Delsarte–Yudin bounds for 10 particles on the sphere S² with the double-Gaussian potential exp(−1.5r²) − 0.25 exp(−0.375r²)

N = 10 classical particles lie on the unit sphere in ℝ³, and r is the chord between two. The energy E sums exp(−1.5r²) − 0.25 exp(−0.375r²) over all 45 pairs, and E₀ is its minimum. Particles may coincide.

Bounds are rounded outwards (lower ones down, upper ones up). Gaps and the slack on the trial come from the printed bounds, and shares of the slack are rounded so that they add up.

Write exp(−1.5r²) − 0.25 exp(−0.375r²) as f(t), with t = x·y = 1 − r²/2. The zonal polynomials of S² are P₁ = t, P₂ = (3t² − 1)/2, P₃ = (5t³ − 3t)/2, P₄ = (35t⁴ − 30t² + 3)/8, P₅ = (63t⁵ − 70t³ + 15t)/8, … By the addition theorem, each structure factor S_k = 1 + (1/5) Σ_pairs P_k(t) is a sum of squares. For h = Σ c_k P_k,
E = 50 c₀ − 5 h(1) + Σ_pairs (f − h) + 5 Σ_(k≥1) c_k S_k,
so E₀ ≥ 50 c₀ − 5 h(1) if h ≤ f and c₁, c₂, … ≥ 0. Numerically f = 0.0368 + 0.241 P₁ + 0.250 P₂ + 0.141 P₃ + 0.0568 P₄ + 0.0179 P₅ + 0.00469 P₆ + 0.00105 P₇ + 0.000204 P₈ + … No coefficient with 1 ≤ k ≤ 20 is below −10⁻⁵.

Linear programs find h, and interval arithmetic proves h ≤ f. The dual optimum (uncertified) gives a particle w partners at each contact point t, and its first negative S_k shows the least degree worth trying next.
degree | t (w) with w ≥ 0.01 | f(t) | lower bound | next S_k ≤ −0.002 (k ≤ 30) | seconds
1 | −0.111 (9) | −0.073 | −3.29 | S₂ = −3.3 | 0.05
2 | −1 (2.1), 0.167 (6.9) | −0.053, −0.052 | −2.345 | S₃ = −2.8 | 0.06
3 | −0.667 (4), 0.333 (5) | −0.065, −0.016 | −1.7052 | S₄ = −0.65 | 0.06
4 | −1 (0.56), −0.558 (3.8), 0.358 (4.7) | −0.053, −0.068, −0.009 | −1.6437 | S₇ = −1.3 | 0.05
7 | −0.906 (1), −0.516 (3.4), 0.361 (4.6) | −0.057, −0.07, −0.008 | −1.6396 | S₈ = −0.81 | 0.05
9 | −1 (0.31), −0.728 (1.9), −0.429 (2.2), 0.364 (4.5) | −0.053, −0.063, −0.072, −0.007 | −1.6369 | S₁₄ = −0.17 | 0.07
14 | −1 (0.31), −0.78 (0.55), −0.696 (1.5), −0.423 (2.1), 0.365 (4.5) | −0.053, −0.061, −0.064, −0.072, −0.006 | −1.6368 | S₂₃ = −0.15 | 0.06
23 | −1 (0.31), −0.755 (1.1), −0.668 (0.91), −0.422 (2.1), 0.365 (4.5) | −0.053, −0.062, −0.065, −0.072, −0.006 | −1.6368 | S₂₉ = −0.17 | 0.08
30 | −1 (0.31), −0.783 (0.35), −0.722 (1.3), −0.638 (0.42), −0.421 (2.1), 0.365 (4.5) | −0.053, −0.061, −0.063, −0.066, −0.072, −0.006 | −1.6368 | – | 0.1

The best of 300 descents has, numerically, the point group D4d and 2 kinds of site (8 + 2). Its pairs lie at t = −1 (×1), −0.760 (×8), −0.641 (×4), −0.424 (×8), 0.180 (×8), 0.400 (×8), 0.424 (×8), where f = −0.05330, −0.06170, −0.06575, −0.07197, −0.04978, 0.006043, 0.01528 (at the unrounded t). Its S_k start 0, 0.0024, 0, 0.055, 2.6, 2.0, 0.21, 0.52. Its verified energy gives −1.6368 ≤ E₀ ≤ −1.6133. Random positions average 1.655, so the correlation energy (the amount that the upper bound saves) is 3.268. Relative to the correlation energy, the gap is 51% at degree 1, 22% at 2, 2.8% at 3, 0.93% at 4, 0.80% at 7, 0.72% at 9, 0.72% at 14, 0.72% at 23 and 0.72% at 30.

A short certificate is exactly
h = 0.01956 + 0.1975 P₁ + 0.1952 P₂ + 0.0904 P₃ + 0.0204 P₄ + 0.0008 P₇,
with h ≤ f proved on 10 subintervals. It has h(1) = 0.52386 against f(1) = 0.75, so E₀ ≥ −1.6413. Its slack on the trial is 0.0280. From unrounded values, the S_k supply 31.4% of that, including S₂ (8.5%), S₄ (19.9%) and S₇ (3.0%). The table shares out the rest, assigning the trial's pairs to the nearest local minimum of f − h.
t | P₁, P₂, P₃, P₄, P₇ | f | h | pairs | share of slack
−0.922 | −0.922, 0.775, −0.576, 0.349, 0.258 | −0.05601 | −0.05602 | 9 | 6.0%
−0.521 | −0.521, −0.093, 0.428, −0.321, −0.261 | −0.06946 | −0.06952 | 12 | 6.5%
0.361 | 0.361, −0.305, −0.424, −0.039, −0.108 | −0.00776 | −0.00779 | 24 | 56.1%

The same h gives E₀ ≥ 0.00978N² − 0.26193N for every N.
N | lower | upper
8 | −1.470 | −1.357
9 | −1.5652 | −1.5130
10 | −1.6413 | −1.6133
11 | −1.6979 | −1.6248
12 | −1.7349 | −1.7036